Building the Kantorovich potential of four electrons on 10 sites of a square lattice

A finite lattice model has four electrons, at most one per site. The sites are A (1,0), B (2,0), C (3,0), D (1,1), E (2,1), F (3,1), G (0,2), H (1,2), J (2,2), K (3,2):

    A B C
    D E F
  G H J K

The softened Coulomb pair energy 300/√(r² + 9) is rounded to w = 95, 90, 83, 80, 73, 71, 69, 64 at squared distances r² = 1, 2, 4, 5, 8, 9, 10, 13. The mean occupations are ρ = A 0.2, B 0.2, C 0.2, D 0.7, E 0.6, F 0.5, G 0.2, H 0.3, J 0.5, K 0.6. A plan is a mixture of configurations (lists of occupied sites) with these means, and V is the least mean repulsion of any plan. No quantum state with these occupations has less.

The pair energies are
   B  C  D  E  F  G  H  J  K
A 95 83 95 90 80 80 83 80 73
B    95 90 95 90 73 80 83 80
C       80 90 95 64 73 80 83
D          95 83 90 95 90 80
E             95 80 90 95 90
F                69 80 90 95
G                   95 83 71
H                      95 83
J                         95

Given any potential u on the sites, call a configuration's repulsion minus its sum of u its net energy. If c is the lowest of the 210 net energies, averaging gives V ≥ c + Σ u_i ρ_i. Start from the Hartree potential Σ_{j≠i} w_ij ρ_j, rounded: u = A 321, B 331, C 318, D 291, E 314, F 308, G 302, H 324, J 316, K 291. The lowest is BCGH, with c = 480 − 331 − 318 − 302 − 324 = −795, so V ≥ −795 + 1230.3 = 435.3.

If every lowest configuration has at most k electrons in a set S, but ρ(S) > k, raising u on S by δ gains δ(ρ(S) − k), until a fuller configuration ties. Each step scans many sets for an S with a large gain. It lists the configurations that are lowest, then one that ties with them soonest and its present net energy. A site written twice counts double, and is raised by 2δ.
1. S = DEFK has ρ = 2.4 but gets none from BCGH. ACFG has 1 there, at 471 − 321 − 318 − 308 − 302 = −778, so δ = 17. Now u = (321, 331, 318, 308, 331, 325, 302, 324, 316, 308), c = −795, V ≥ 476.1.
2. S = DJK has ρ = 1.8 but gets at most 1 from ACFG, ACGK, BCGH, BFGH. BGJK has 2 there, at 485 − 331 − 302 − 316 − 308 = −772, so δ = 23. Now u = (321, 331, 318, 331, 331, 325, 302, 324, 339, 331), c = −818, V ≥ 494.5.
3. S = EF has ρ = 1.1 but gets none from ACGK, BGJK. AFGK has 1 there, at 468 − 321 − 325 − 302 − 331 = −811, so δ = 7. Now u = (321, 331, 318, 331, 338, 332, 302, 324, 339, 331), c = −818, V ≥ 502.2.
4. S = DEF has ρ = 1.8 but gets at most 1 from ACGK, AFGK, BFGK, BGJK. ADFK has 2 there, at 506 − 321 − 331 − 332 − 331 = −809, so δ = 9. Now u = (321, 331, 318, 340, 347, 341, 302, 324, 339, 331), c = −827, V ≥ 509.4.
5. S = EHJK has ρ = 2 but gets 1 from ADFK, AFGK, BFGK. AFHK has 2 there, at 494 − 321 − 341 − 324 − 331 = −823, so δ = 4. Now u = (321, 331, 318, 340, 351, 341, 302, 328, 343, 335), c = −831, V ≥ 513.4.
6. S = ACDEGHJ has ρ = 2.7 but gets at most 2 from ADFK, AFGK, AFHK, BDJK, BFGK. CDJK has 3 there, at 508 − 318 − 340 − 343 − 335 = −828, so δ = 3. Now u = (324, 331, 321, 343, 354, 341, 305, 331, 346, 335), c = −837, V ≥ 515.5.
7. S = DEH has ρ = 1.6 but gets at most 1 from ADFK, AFGK, AFHK, BDJK, CDJK, CEGK. CDHK has 2 there, at 494 − 321 − 343 − 331 − 335 = −836, so δ = 1. Now u = (324, 331, 321, 344, 355, 341, 305, 332, 346, 335), c = −838, V ≥ 516.1.
8. S = ABDEGH has ρ = 2.2 but gets at most 2 from ADFK, AFHK, BDJK, CDHK, CDJK, CEGK, DEFJ. AEHK has 3 there, at 509 − 324 − 355 − 332 − 335 = −837, so δ = 1. Now u = (325, 332, 321, 345, 356, 341, 306, 333, 346, 335), c = −840, V ≥ 516.3.
9. S = ADGGHJ has ρ = 2.1 but gets 2 from ADFK, AEHK, AFHK, BDJK, BEGK, CDHK, CEGK, DEFJ. ADFJ has 3 there, at 518 − 325 − 345 − 341 − 346 = −839, so δ = 1. Now u = (326, 332, 321, 346, 356, 341, 308, 334, 347, 335), c = −842, V ≥ 516.4.

The lowest configurations can now be mixed into ρ, and such a plan attains the bound:
probability | configuration | repulsion | sum of u
0.35 | DEFJ | 95 + 83 + 90 + 95 + 95 + 90 = 548 | 1390
0.15 | CDHK | 80 + 73 + 83 + 95 + 80 + 83 = 494 | 1336
0.1 | AEHK | 90 + 83 + 73 + 90 + 90 + 83 = 509 | 1351
0.1 | BDJK | 90 + 83 + 80 + 90 + 80 + 95 = 518 | 1360
0.1 | BEGK | 95 + 73 + 80 + 80 + 90 + 71 = 489 | 1331
0.05 | ADFJ | 95 + 80 + 80 + 83 + 90 + 90 = 518 | 1360
0.05 | AFHK | 80 + 83 + 73 + 80 + 95 + 83 = 494 | 1336
0.05 | CEGK | 90 + 64 + 83 + 80 + 90 + 71 = 478 | 1320
0.05 | DFGK | 83 + 90 + 80 + 69 + 95 + 71 = 488 | 1330
Hence V = 0.35·548 + 0.15·494 + 0.1·509 + 0.1·518 + 0.1·489 + 0.05·518 + 0.05·494 + 0.05·478 + 0.05·488 = 516.4, which is 98.49 below the mean field, Σ_{i<j} w_ij ρ_i ρ_j = 614.89. Relative to that 98.49, the gap was 82% initially, 22% after step 2, 3.0% after step 5, 0.30% after step 7 and 0.10% after step 8.

Other starting points would have given:
trial potential | u, rounded | lowest | V ≥ | gap
zero | 0, 0, 0, 0, 0, 0, 0, 0, 0, 0 | ACGK | 454 | 63%
the Fermi–Amaldi potential, 3/4 of Σ_{j≠i} w_ij ρ_j | 241, 248, 238, 218, 235, 231, 226, 243, 237, 218 | BCGH | 446.9 | 71%
the potential of ρ less the one unit of charge nearest the site (its own first) | 245, 255, 242, 263, 276, 260, 228, 258, 268, 253 | BEHK | 512.9 | 3.6%